Pairing of 10 active spin-½ fermions in an evenly spaced ladder of 4-fold levels: quasi-spin bounds

The model keeps five levels at ε = 0, 1, 2, 3, 4 (in model units), with room for 2, 2, 2, 2, 2 time-reversed pairs. Of the 10 spin-½ fermions, one in level 1 and one in level 2 stay unpaired (seniority 2), and their fixed energy 1 is left out. With p_j pairs in level j, and S₊ = Σ S_j₊ creating a pair in any state,
H = 2 p₂ + 4 p₃ + 6 p₄ + 8 p₅ − G S₊S₋, G = 1.5.
Bound the lowest energy E in this sector.

Bounds are rounded outwards (lower ones down, upper ones up), and the terms that go into them to the safe side. Gaps come from the printed numbers, unless stated otherwise.

Blocking leaves Ω = 1, 1, 2, 2, 2 places for 4 pairs. The levels are quasi-spins 1/2, 1/2, 1, 1, 1, with S_j₊S_j₋ = p_j(Ω_j − p_j + 1). The Fermi sea p = (1, 1, 2, 0, 0) gives E ≤ 10 − 1.5·(1·1 + 1·1 + 2·1) = 4. The total quasi-spin is ≤ 4, so its Casimir gives S₊S₋ ≤ 4·5 = 20 and E ≥ 10 − 1.5·20 = −20. The state φ that attains 20 fills each level to 1/2, and has energy (1/2)·38 − 30 ≤ −11.00.

Pair vibrations (RPA). Close the lowest three levels, with four pairs and energy 10. Let b = S_j₋/√Ω_j above and S_j₊/√Ω_j below. Then b†b is at most the number of excitations and [b, b†] ≤ 1, so Bogoliubov's sum of squares for true bosons, if stable, still bounds H from below. Give the bosons the coupling 0.19, and bound the other 1.31 of G by the Casimir. The modes solve
1/z + 1/(z − 2) + 2/(z − 4) + 2/(6 − z) + 2/(8 − z) = 1/0.19.
At z = 4.869 the left side is at most 0.2054 + 0.3486 + 2.3015 + 1.7684 + 0.6388 < 1/0.19, so this chemical potential is stable, and the roots below that are ≤ 0.175, 2.199 and 4.869. Their shifts from the closed levels give the zero-point energy, so E ≥ 10 − (0.175 − 0) − (2.199 − 2) − (4.869 − 4) − 1.31·20 ≥ −17.45.

Schur complement. The state φ draws 4 of 8 places without replacement, so its energy variance is (4·4/7)·[236/8 − (38/8)²] ≤ 15.858. Orthogonal to φ the quasi-spin is ≤ 3, so S₊S₋ ≤ 3·4 and H ≥ 10 − 1.5·12 = −8. The lower root of (−11 − E)(−8 − E) = 15.858 gives E ≥ −13.76.

Two-level pieces. Write H as a sum of four pieces, each with one step of the spectrum and a share of G, so that E is at least the sum of their minima. With q pairs above level k, a piece is tridiagonal in q, for two quasi-spins that Perron–Frobenius makes maximal.
k | piece | quasi-spins | q | lowest ≥
1 | 2 q − 0.24 S₊S₋ | 1/2, 7/2 | 3 to 4 | 1.773
2 | 2 q − 0.39 S₊S₋ | 1, 3 | 2 to 4 | −2.326
3 | 2 q − 0.48 S₊S₋ | 2, 2 | 0 to 4 | −6.199
4 | 2 q − 0.39 S₊S₋ | 3, 1 | 0 to 2 | −6.326
Piece 1 has diagonal (2.16, 4.16) and off-diagonal −0.24·(4). Shifted by −1.773, its pivots are 0.387, 0.0056 > 0.
Piece 2 has diagonal (−0.68, 0.54, 3.32) and off-diagonal −0.39·(√24, √24). Shifted by 2.326, its pivots are 1.65, 0.648, 0.015 > 0.
Piece 4 has diagonal (−4.68, −3.46, −0.68) and off-diagonal −0.39·(√24, √24). Shifted by 6.326, its pivots are 1.65, 0.648, 0.015 > 0.
Summing all four, E ≥ −13.08.

Barta. No off-diagonal element of H is positive, so E is at least the least local energy Hψ/ψ of any ψ > 0. With the amplitude Π x_j^p_j on each placement of the 4 pairs, Hψ/ψ = Σ 2ε_j p_j − G[4 + (Σ p_j/x_j)(Σ (Ω_j − p_j) x_j)]. For x = 1, 0.92, 0.786, 0.651, 0.559, the five lowest of the 26 fillings p and the highest are
(0, 0, 0, 2, 2): 28 − 1.5·(4 + 6.651·3.492) ≥ −12.84
(1, 0, 0, 1, 2): 22 − 1.5·(4 + 6.114·3.143) ≥ −12.83
(1, 0, 0, 2, 1): 20 − 1.5·(4 + 5.862·3.051) ≥ −12.83
(1, 1, 0, 2, 0): 14 − 1.5·(4 + 5.1592·2.69) ≥ −12.82
(1, 1, 2, 0, 0): 10 − 1.5·(4 + 4.632·2.42) ≥ −12.82
(0, 1, 2, 0, 1): 18 − 1.5·(4 + 5.421·2.861) ≥ −11.27
So E ≥ −12.84.

The projected BCS state (S₁₊ + 0.86 S₂₊ + 0.72 S₃₊ + 0.61 S₄₊ + 0.52 S₅₊)⁴|blocked⟩/4! has a squared norm of about 3.88, the t⁴ coefficient of (1 + t) (1 + 0.7396 t) (1 + 0.5184 t)² (1 + 0.3721 t)² (1 + 0.2704 t)². It has ⟨p⟩ ≈ 0.709, 0.634, 1.07, 0.880, 0.706 and, from unrounded values, Σ 2ε_j⟨p_j⟩ ≤ 16.4836 and ⟨S₊S₋⟩ ≥ 19.184898, so E ≤ 16.4836 − 1.5·19.184898 ≤ −12.2937. Barta's least and greatest local energies Hψ/ψ for a converged ψ > 0 (26 components, 8 ms) give −12.2959 ≤ E ≤ −12.2958, with ⟨p⟩ ≈ 0.709, 0.632, 1.08, 0.880, 0.700. That upper bound is a gain of 16.2958 on the sea, of which this projected state misses 0.013%.

The column G = 1.5 gives the gap from each lower bound above to −12.2958, as a share of that gain. The other two use their own gains, and retuned, unrounded bounds.
method | G = 0.375 | G = 1.5 | G = 6 | time
Casimir | 375% | 47% | 9.9% | <1 ms
bosons | 172% | 32% | 7.0% | 0.1 s
Schur | 295% | 9.0% | 0.083% | <1 ms
two-level pieces | 78% | 4.8% | 0.25% | 20 ms
Barta | 52% | 3.3% | 0.18% | 20 ms